Ground-space overlaps and the gap of an AKLT chain with biaxial anisotropy

On an infinite chain with the Cartesian spin-1 states |x⟩, |y⟩, |z⟩, Ω has amplitudes ⋯A(s₁)A(s₂)⋯, where
A(x) = [[0,1], [1,0]]
A(y) = [[0,3], [−3,0]]
A(z) = [[4,0], [0,−4]]
In H = Σhᵢ, each h projects 2 adjacent sites on the kernel of their density matrix in Ω. Bound the bulk gap Δ.

All bounds are rounded outwards (lower ones down, upper ones up). Percentages come from the printed bounds.

The entries of A(s₁)A(s₂) give the 2-site states that occur in Ω:
(1,1): |xx⟩ − 3|xy⟩ + 3|yx⟩ − 9|yy⟩ + 16|zz⟩
(1,2): −4|xz⟩ − 12|yz⟩ + 4|zx⟩ + 12|zy⟩
(2,1): 4|xz⟩ − 12|yz⟩ − 4|zx⟩ + 12|zy⟩
(2,2): |xx⟩ + 3|xy⟩ − 3|yx⟩ − 9|yy⟩ + 16|zz⟩
They span 4 of 9 dimensions. Products of length 2 span all 2×2 matrices and 3 sites have exactly 4 zero-energy states. So on any longer stretch those differ only by their end indices, and Ω is the infinite chain's only one.

Lower bounds. Let εₘ be the least nonzero level of m consecutive terms with open ends. Terms more than 1 apart commute, so their products are ≥ 0, and ‖h‖ ≤ 1. Squaring the block and adding its translates, as Knabe did, then gives Δ ≥ (mεₘ − 1)/(m − 1), which no length below makes positive. A semidefinite program also finds a γ for which H² − γH splits into positive m-term pieces and positive distant products, so Δ ≥ γ.
m | largest matrix | εₘ ≥ | unknowns in the program | γ | seconds
2 | 7 | 1/2 | 6 | none | 0.01
3 | 21 | 0.2945 | 78 | 0.00235 | 0.04
4 | 61 | 0.1932 | 780 | 0.00297 | 0.3
5 | 183 | 0.1365 | 7260 | 0.003143 | 67
6 | 547 | 0.1018 | – | not run | 0.9

The transfer map E(X) = ΣA(s)XA(s)ᵀ is [[16,10], [10,16]] on X₁₁,X₂₂ and [[−16,−8], [−8,−16]] on X₁₂,X₂₁. From (x + 24)(x + 8)(x − 6)(x − 26) = 0 its top eigenvalue is λ = 26, with left eigenvector L = diag(1, 1) and right R = diag(1, 1). The next in modulus is −24, so the correlation length is 12.5.

Inner products of n-site ground states are entries of Eⁿ, here block by block:
E²: [[356,320], [320,356]]; [[320,256], [256,320]]
E³: [[8896,8680], [8680,8896]]; [[−7168,−6656], [−6656,−7168]]
They fix δ = ‖G_XY G_YZ − G_XYZ‖, where G projects on the zero-energy states of adjacent stretches X, Y, Z. Following Fannes, Nachtergaele and Werner, cover the chain by blocks XY of m terms, s = |X| = |Z| sites apart. Each is at least εₘ(1 − G), and those projectors add up to an operator with gap at least 1 − 2δ. Averaging over the s placements gives Δ ≥ (s/m)εₘ(1 − 2δ):
2+1+2 sites: δ ≤ 0.664, no bound
2+2+2 sites: δ ≤ 0.494, Δ ≥ (2/3)·0.2945·0.012 ≥ 0.00235
3+2+3 sites: δ ≤ 0.59, no bound
3+3+3 sites: δ ≤ 0.486, Δ ≥ (3/5)·0.1365·0.028 ≥ 0.00229
4+3+4 sites: δ ≤ 0.552, no bound
Nachtergaele's martingale method instead sorts an excitation by the leftmost site Z at which it leaves the ground space. If YZ has n sites and m terms, X is infinite and δ√n < 1, then Δ ≥ εₘ(1 − δ√n)²/m:
∞+2+1 sites: δ ≤ 0.531, δ√3 ≤ 0.92, Δ ≥ 1/2·0.08²/2 ≥ 0.00160
∞+3+1 sites: δ ≤ 0.44, δ√4 ≤ 0.88, Δ ≥ 0.2945·0.12²/3 ≥ 0.00141
∞+4+1 sites: δ ≤ 0.377, δ√5 ≤ 0.843, Δ ≥ 0.1932·0.157²/4 ≥ 0.00119
∞+5+1 sites: δ ≤ 0.329, δ√6 ≤ 0.806, Δ ≥ 0.1365·0.194²/5 ≥ 0.00102
∞+6+1 sites: δ ≤ 0.29, δ√7 ≤ 0.768, Δ ≥ 0.1018·0.232²/6 ≥ 0.000913

One site has density matrix [[1,0,0], [0,9,0], [0,0,16]]/26. A single mode Σₓe^(ikx)(Oₓ − ⟨O⟩)Ω is orthogonal to Ω, so Δ is at most its energy f/S, where f and S are the Fourier sums over all x of ⟨O₀†HOₓ⟩ and of the connected Cₓ = ⟨O₀†Oₓ⟩. Leaving out each O that repeats a bound:
O | ⟨O⟩ | C₀, C₁, C₂ | f | k | S | Δ ≤
|x⟩⟨x| | 1/26 | 25/676, 0, 0 | 0.0399 − 0.0340 cos k | 0 | 25/676 | 0.160
|x⟩⟨y| | 0 | 9/26, −9/676, −27/8788 | 20529/57122 − (3420/28561) cos k | 0 | 81/260 | 10/13
|x⟩⟨z| | 0 | 8/13, −4/169, 16/2197 | 0.639 + 0.118 cos k | π | 80/117 | 0.762
|y⟩⟨y| | 9/26 | 153/676, 0, 0 | 0.409 − 0.0441 cos k | 0 | 153/676 | 1.62
|y⟩⟨z| | 0 | 8/13, −36/169, 432/2197 | 0.726 + 0.0311 cos k | π | 80/13 | 0.113
|z⟩⟨x| | 0 | 1/26, −4/169, 16/2197 | 0.0263 − 0.0233 cos k | π | 25/234 | 0.465
|z⟩⟨y| | 0 | 9/26, −36/169, 432/2197 | 0.2365 + (90/28561) cos k | π | 153/26 | 0.0397
|z⟩⟨z| | 8/13 | 40/169, 0, 0 | 0.420 − 0.0529 cos k | 0 | 40/169 | 1.56
Optimizing a plane wave of one tensor that replaces the A's on 1, 2, 3, 4, 5 sites (8, 24, 72, 216, 648 parameters, 2 s) gives Δ ≤ 0.003195, 0.003195, 0.003195, 0.003195, 0.003195 at k = π.

So 0.003143 ≤ Δ ≤ 0.003195, a width of 1.6% of the upper bound. Overlapping blocks reach 74% of the upper bound, and the martingale method 50%.